Testing whether energies add for a three-term power-law potential in three dimensions

(a) A particle in three dimensions has H = −∇² + V with V = 2r³ − 10/r + 6/r² (ħ²/2m = 1). E₀ is its lowest energy. The ground state has no node, so work among radial states. Here ∇²ψ = ψ″ + 2ψ′/r, with weight r². Let e₁ and e₂ be the corresponding energies with V replaced by V₁ = −10/r and by V₂ = 2r³ + 6/r². Prove or refute the claim E₀ ≥ e₁ + e₂.
(b) A particle in three dimensions has H = −∇² + V with V = 2r³ − 10/r + 10/r² (ħ²/2m = 1). E₀ is its lowest energy with angular momentum ℓ = 1. Writing ψ = rYf(r), with Y a spherical harmonic, makes f a radial function in 5 dimensions, with ∇²f = f″ + 4f′/r and weight r⁴. Let e₁ and e₂ be the corresponding energies with V replaced by V₁ = −10/r and by V₂ = 2r³ + 10/r². Prove or refute the claim E₀ ≥ e₁ + e₂.
(c) A particle in three dimensions has H = −∇² + V with V = 2r³ − 10/r + 18/r² (ħ²/2m = 1). E₀ is its lowest energy with angular momentum ℓ = 3. Writing ψ = r³Yf(r), with Y a spherical harmonic, makes f a radial function in 9 dimensions, with ∇²f = f″ + 8f′/r and weight r⁸. Let e₁ and e₂ be the corresponding energies with V replaced by V₁ = −10/r and by V₂ = 2r³ + 18/r². Prove or refute the claim E₀ ≥ e₁ + e₂.

Bounds are rounded outwards (lower ones down, upper ones up). Percentages and bounds on e₁ + e₂ come from the rounded numbers as printed.

(a) Adding the two Hamiltonians counts the kinetic energy twice, so the claim is not automatic. For real W(r), integrating ‖ψ′ + Wψ‖² by parts gives H = A†A + U, with A = d/dr + W and U = V + div W − W², where div W = W′ + 2W/r (it is enough to treat ψ that vanish near r = 0). As A†A ≥ 0, H ≥ inf U, and a number lies under U if the difference can be written with no negative term.

For V₁. Take ψ = φ = e^(−5r), so that ψ′/φ = −5. Averaging over the normalized φ², ⟨rⁿ⁺¹⟩/⟨rⁿ⟩ = (n + 3)/10, so ⟨1/r⟩ = 5. Then
  kinetic = 25
  potential = ⟨−10/r⟩ = −50
and e₁ ≤ 25 − 50 = −25.

For V₂. The state ψ = r² e^(−a²r²/2) has ⟨rⁿ⁺²⟩/⟨rⁿ⟩ = (n + 7)/(2a²) and ⟨r⟩ = 16/(5√π·a), and kinetic energy 11a²/10. So ⟨H⟩ = 11a²/10 + 128/(5√π·a³) + 12a²/5, which has a minimum near a = 1.44, and a = 7/5 gives e₂ ≤ 539/250 + 3200/(343√π) + 588/125 < 12.13.

For V. With W = ar, U = 2r³ − a²r² + 3a − 10/r + 6/r², and inf U is largest near a = 1.46. For W = r,
  div W = 3 and W² = r²
  U = 2r³ − r² + 3 − 10/r + 6/r²
  r²(U + 1/6) = 2r⁵ − r⁴ + 19r²/6 − 10r + 6 = r(r − 1)²(2r² + 3r + 4) + (49/6)(r − 6/7)² ≥ 0
so E₀ ≥ −1/6 > −0.17.

So e₁ + e₂ ≤ −12.87 < −0.17 ≤ E₀, and the claim is true here. Numerically (uncertified) e₁ ≈ −25.000, e₂ ≈ 12.072 and E₀ ≈ 2.729, so the sum is off by 314% of the zero-point energy (4.98).

(b) For real W(r), integrating ‖f′ + Wf‖² by parts gives H = A†A + U, with A = d/dr + W and U = V + div W − W², where div W = W′ + 4W/r (it is enough to treat f that vanish near r = 0).

For V₁. With W = a, U = −a² + (4a − 10)/r, and inf U is largest near a = 2.50. For W = 5/2,
  div W = 10/r and W² = 25/4
  U = −25/4
so e₁ ≥ −25/4 = −6.25.

For V₂. With W = br + a, U = 2r³ − b²r² − 2abr + 5b − a² + 4a/r + 10/r², and inf U is largest near a = −3.22 and b = 3.43. For W = 27r/8 − 25/8,
  div W = 135/8 − 25/(2r) and W² = 729r²/64 − 675r/32 + 625/64
  U = 2r³ − 729r²/64 + 675r/32 + 455/64 − 25/(2r) + 10/r²
  r²(U − 319/20) = 2r⁵ − 729r⁴/64 + 675r³/32 − 2829r²/320 − 25r/2 + 10 = (r − 4/3)²[2r(r − 11/6)² + (245/192)(r − 1537/735)² + 373/8820] + 97r/3240 + 23/4860 ≥ 0
so e₂ ≥ 319/20 = 15.95.

For V. The state f = r² e^(−a²r²/2) has ⟨rⁿ⁺²⟩/⟨rⁿ⟩ = (n + 9)/(2a²) and ⟨r⟩ = 128/(35√π·a), and kinetic energy 23a²/14. So ⟨H⟩ = 23a²/14 + 256/(7√π·a³) − 64a/(7√π) + 20a²/7, which has a minimum near a = 1.61, and a = 5/3 gives E₀ ≤ 575/126 + 6912/(875√π) − 320/(21√π) + 500/63 < 8.36.

So E₀ ≤ 8.36 < 9.70 ≤ e₁ + e₂, and the claim is false. Numerically (uncertified) e₁ ≈ −6.250, e₂ ≈ 16.195 and E₀ ≈ 8.286, so the sum is off by 26% of the height above the bottom of the well (6.45).

(c) For real W(r), integrating ‖f′ + Wf‖² by parts gives H = A†A + U, with A = d/dr + W and U = V + div W − W², where div W = W′ + 8W/r (it is enough to treat f that vanish near r = 0).

For V₁. With W = a, U = −a² + (8a − 10)/r, and inf U is largest near a = 1.25. For W = 5/4,
  div W = 10/r and W² = 25/16
  U = −25/16
so e₁ ≥ −25/16 > −1.57.

For V₂. With W = ar, U = 2r³ − a²r² + 9a + 18/r², and inf U is largest near a = 1.62. For W = 49r/30,
  div W = 147/10 and W² = 2401r²/900
  U = 2r³ − 2401r²/900 + 147/10 + 18/r²
  r²(U − 921/40) = 2r⁵ − 2401r⁴/900 − 333r²/40 + 18 = (r − 5/3)²(2r³ + 3599r²/900 + 2099r/270 + 162/25) + r²/1800 + 13r/2430 ≥ 0
so e₂ ≥ 921/40 > 23.02.

For V. The state f = r² e^(−a²r²/2) has ⟨rⁿ⁺²⟩/⟨rⁿ⟩ = (n + 13)/(2a²) and ⟨r⟩ = 1024/(231√π·a), and kinetic energy 71a²/22. So ⟨H⟩ = 71a²/22 + 2048/(33√π·a³) − 5120a/(693√π) + 36a²/11, which has a minimum near a = 1.59, and a = 8/5 gives E₀ ≤ 2272/275 + 500/(33√π) − 8192/(693√π) + 2304/275 < 18.52.

So E₀ ≤ 18.52 < 21.45 ≤ e₁ + e₂, and the claim is false. Numerically (uncertified) e₁ ≈ −1.562, e₂ ≈ 24.960 and E₀ ≈ 18.513, so the sum is off by 44% of the height above the bottom of the well (11.2).